Ising model on the ABC-stacked triangular lattice, with J₁, J₂, J₃, Y and h

The infinite ABC-stacked triangular lattice consists of the integer points (x, y, z) with x − y ≡ z mod 3, with metric R² = x² + xy + y² + 4z². Each site has a spin σ = ±1, and H = Σ J σᵢσⱼ + Σ Y σᵢσⱼσₖσₗ − Σ h σᵢ, counting each pair once, with couplings labelled by symmetry class. Y acts on every image of the tetrahedron (2,−1,0), (0,0,0), (1,1,0), (1,0,1) (2 per site).

class | R² | example | pairs per site
1 | 3 | (0,0,0) to (1,1,0) | 3
2 | 5 | (0,0,0) to (1,0,1) | 3
3 | 8 | (0,0,0) to (0,2,1) | 3

Bound the ground-state energy per site, E₀, for (J₁, J₂, J₃, Y, h) = (3, 1, −1, 1, 6), (3, 1, 2, −1, 3) and (10, 6, 7, −4, 58).

With spatial averages M = ⟨σ⟩, C = ⟨σᵢσⱼ⟩ and U = ⟨σᵢσⱼσₖσₗ⟩, the energy per site is E = 3J₁C₁ + 3J₂C₂ + 3J₃C₃ + 2YU − hM. An inequality that holds in every state of a small cluster can be averaged over all the cluster's symmetry images. That makes it a linear constraint on these moments in any configuration, periodic or not. Below, a, b, c, … are the values on a cluster's sites, in order, and brackets give the classes of their pairs. Each step adds a constraint that the last optimum violates, and minimizes E again. The steps were picked from a wider search, with the final certificate known.

For (3, 1, −1, 1, 6), E = −6M + 9C₁ + 3C₂ − 3C₃ + 2U. Term by term, E ≥ −23 at the moments (M, C₁, C₂, C₃, U) = (1, −1, −1, 1, −1).
On the pair a (0,0,0), b (1,1,0) [in class 1], L₁ = ⟨(1−a)(1−b)⟩ = 1 − 2M + C₁ ≥ 0. It was −2 at the last optimum; now linear programming gives E ≥ −17 at (0, −1, −1, 1, −1).
On the equilateral triangle a (2,−1,0), b (0,0,0), c (1,1,0) [all pairs in class 1], ⟨(a+b+c)²⟩ = 3 + 6C₁ ≥ 1, as the sum is odd, so L₂ = 1 + 3C₁ ≥ 0. It was −2; now E ≥ −13 at (1/3, −1/3, −1, 1, −1).
On (0,0,0), (1,1,0), (1,0,1) [ab in class 1; ac, bc in 2], (a+b+c)² ≥ 1 gives L₃ = 1 + C₁ + 2C₂ ≥ 0. It was −4/3; now E ≥ −11 at (1/3, −1/3, −1/3, 1, −1).
On the tetrahedron a (2,−1,0), b (0,0,0), c (1,1,0), d (1,0,1) [ab, ac, bc in 1; ad, bd, cd in 2], ⟨(a+b+c+d−1)²⟩ = 5 − 8M + 6C₁ + 6C₂ ≥ 1, so L₄ = 2 − 4M + 3C₁ + 3C₂ ≥ 0. It was −4/3; now E ≥ −29/3 at (1/3, −1/3, 1/9, 1, −1).
On (0,0,0), (1,1,0), (0,2,1) [ab in 1; bc in 2; ac in 3], (a+b−c)² ≥ 1 gives L₅ = 1 + C₁ − C₂ − C₃ ≥ 0. It was −4/9; now E ≥ −9 at (0, −1/3, −1/3, 1, −1).
On the tetrahedron a (2,−1,0), b (0,0,0), c (1,1,0), d (1,0,1) [ab, ac, bc in 1; ad, bd, cd in 2; abcd in U], ⟨(1−a)(1−b)(1−c)(1−d) + (1+a)(1+b)(1+c)(1+d)⟩ = 2 + 6C₁ + 6C₂ + 2U, so L₆ = 1 + 3C₁ + 3C₂ + U ≥ 0. It was −2; now E ≥ −8 at (1/2, 0, 0, 1, −1).
The certificate is E + 8 = 3L₁ + (3/2)L₅ + (3/2)L₆ + (3/2)(1 − C₃) + (1/2)(1 + U), in which no term is negative. From above, a search of periodic cells suggests σ = −1 only at (0,0,0), with periods (2,0,−1), (2,−2,1), (0,2,1) (4-site cell). Per cell 6 of 12, 6 of 12 and 0 of 12 pairs are antiparallel, which matches the optimum, so E₀ = −8.
Relative to the ordering energy (a uniformly random configuration’s energy minus this one’s), 8, the gap went 188%, 113%, 63%, 38%, 21%, 13%, 0, and dropping one constraint reopens it to 13% (L₅) or 13% (L₆). Dropping just L₁ costs nothing. For general couplings the multipliers are h/2 on L₁, (6J₁ − 6J₂ − h)/4 on L₅, (6J₁ + 6J₂ − h)/12 on L₆, (6J₂ + h − 6J₁ − 12J₃)/4 on (1 − C₃) and (24Y + h − 6J₁ − 6J₂)/12 on (1 + U). Varying h alone, the proof holds for 0 ≤ h ≤ 12.

For (3, 1, 2, −1, 3), E = −3M + 9C₁ + 3C₂ + 6C₃ − 2U. With L₁ to L₆, E ≥ −12 at (0, −1/3, −1/3, −1, 1).
On the sites of L₅, (a+b+c)² ≥ 1 gives L₇ = 1 + C₁ + C₂ + C₃ ≥ 0. It was −2/3; now E ≥ −11 at (1/3, −1/3, 1/3, −1, 1).
On (0,0,0), (0,2,1) [in class 3], L₈ = ⟨(1−a)(1−b)⟩ = 1 − 2M + C₃ ≥ 0. It was −2/3; now E ≥ −10 at (0, −1/3, 1/3, −1, 1).
On the sites of L₆, ⟨(1−a)(1−b)(1−c)(1+d) + (1+a)(1+b)(1+c)(1−d)⟩ = 2 + 6C₁ − 6C₂ − 2U, so L₉ = 1 + 3C₁ − 3C₂ − U ≥ 0. It was −2; now E ≥ −43/5 at (1/5, −1/5, −1/5, −3/5, 1).
On the rectangle a (0,0,0), b (1,1,0), c (−1,1,1), d (0,2,1) [ab, cd in 1; ac, bd in 2; ad, bc in 3], ⟨(a+b+c+d−1)²⟩ = 5 − 8M + 4C₁ + 4C₂ + 4C₃ ≥ 1, so L₁₀ = 1 − 2M + C₁ + C₂ + C₃ ≥ 0. It was −2/5; now E ≥ −8 at (0, −1/3, −1/3, −1/3, 1).
The certificate is E + 8 = (9/2)L₇ + L₉ + (3/2)L₁₀ + (1 − U). Take σ = −1 only at (0,0,0), (3,0,0), (0,1,2), (1,1,3), with periods (4,−2,0), (2,2,0), (2,0,2) (8-site cell). Per cell 12 of 24, 12 of 24 and 24 of 24 pairs are antiparallel, and the moments are (0, 0, 0, −1, 1), so E₀ = −8.
Relative to the ordering energy, 8, the gap went 50%, 38%, 25%, 7.5%, 0, and dropping one constraint reopens it to 38% (L₇), 25% (L₉) or 7.5% (L₁₀). The simpler choice of σ = −1 only where x + z ≡ 0 mod 2 (2-site cell) has moments (0, −1/3, 1/3, −1, −1), so the certificate's nonzero term is 1 − U = 2, and it lies 2 above the lower bound.

For (10, 6, 7, −4, 58), E = −58M + 30C₁ + 18C₂ + 21C₃ − 8U. With L₁ to L₁₀, E ≥ −37 at (1/2, 0, 0, 0, 1).
On the tetrahedron a (2,−1,0), b (0,0,0), c (1,1,0), d (1,0,1), add these lines, whose means follow the arrows:
  −2(a + b + c + d) → −8M
  ab + ac + bc → 3C₁
  ad + bd + cd → 3C₂
  −abcd → −U
Over 2⁴ states the least sum is −3, so L₁₁ = 3 − 8M + 3C₁ + 3C₂ − U ≥ 0. It was −2; now E ≥ −33 at (1/4, 0, 0, −1/2, 1).
On a (0,1,−1), b (2,−1,0), c (0,0,0), d (1,1,0), e (−1,2,0), f (0,3,0), g (1,0,1), k (2,1,1), l (0,2,1), add:
  −2(c + e + g + l) − 4(a + b + f + k) → −24M
  bc + ce + ef + gk + gl + kl − (bd + df) → 4C₁
  ac + ae + bg + cg + el + fl − (ad + dk) → 4C₂
  2(ab + af + bk + fk) → 8C₃
  −(acde + bcdg + defl + dgkl) → −4U
Over 2⁹ states the least sum is −12, so L₁₂ = 3 − 6M + C₁ + C₂ + 2C₃ − U ≥ 0. It was −1/2; now E ≥ −225/7 at (1/7, −1/7, −1/7, −3/7, 1).
On the octahedron a (0,0,0), b (1,1,0), c (−1,2,0), d (1,0,1), e (−1,1,1), f (0,2,1) [ab, ac, bc, de, df, ef in 1; ad, ae, bd, bf, ce, cf in 2; af, be, cd in 3], ⟨(a+b+c+d+e+f−1)²⟩ = 7 − 12M + 12C₁ + 12C₂ + 6C₃ ≥ 1, so L₁₃ = 1 − 2M + 2C₁ + 2C₂ + C₃ ≥ 0. It was −2/7; now E ≥ −91/3 at (1/3, −1/9, 1/9, −1/3, 1/3).
The certificate is E + 91/3 = 2L₈ + 2L₉ + (2/3)L₁₁ + (16/3)L₁₂ + (25/3)L₁₃. Take σ = −1 only where 2x − y + z ≡ 0, 2 mod 6 (6-site cell). Per cell 10 of 18, 8 of 18 and 12 of 18 pairs are antiparallel, which matches the optimum, so E₀ = −91/3.
Relative to the ordering energy, 91/3, the gap went 22%, 8.8%, 6.0%, 0, and dropping one constraint reopens it to 8.8% (L₉), 1.3% (L₁₁), 8.8% (L₁₂) or 6.0% (L₁₃). Dropping just L₈ costs nothing. As M = 1/3 − (1/2)L₈ − (1/6)L₁₁ + (1/6)L₁₂ + (1/6)L₁₃, any configuration within ε of E₀ has 1/3 − (1/4)ε ≤ M ≤ 1/3 + (1/32)ε.

The searches whose results were kept took 1 s.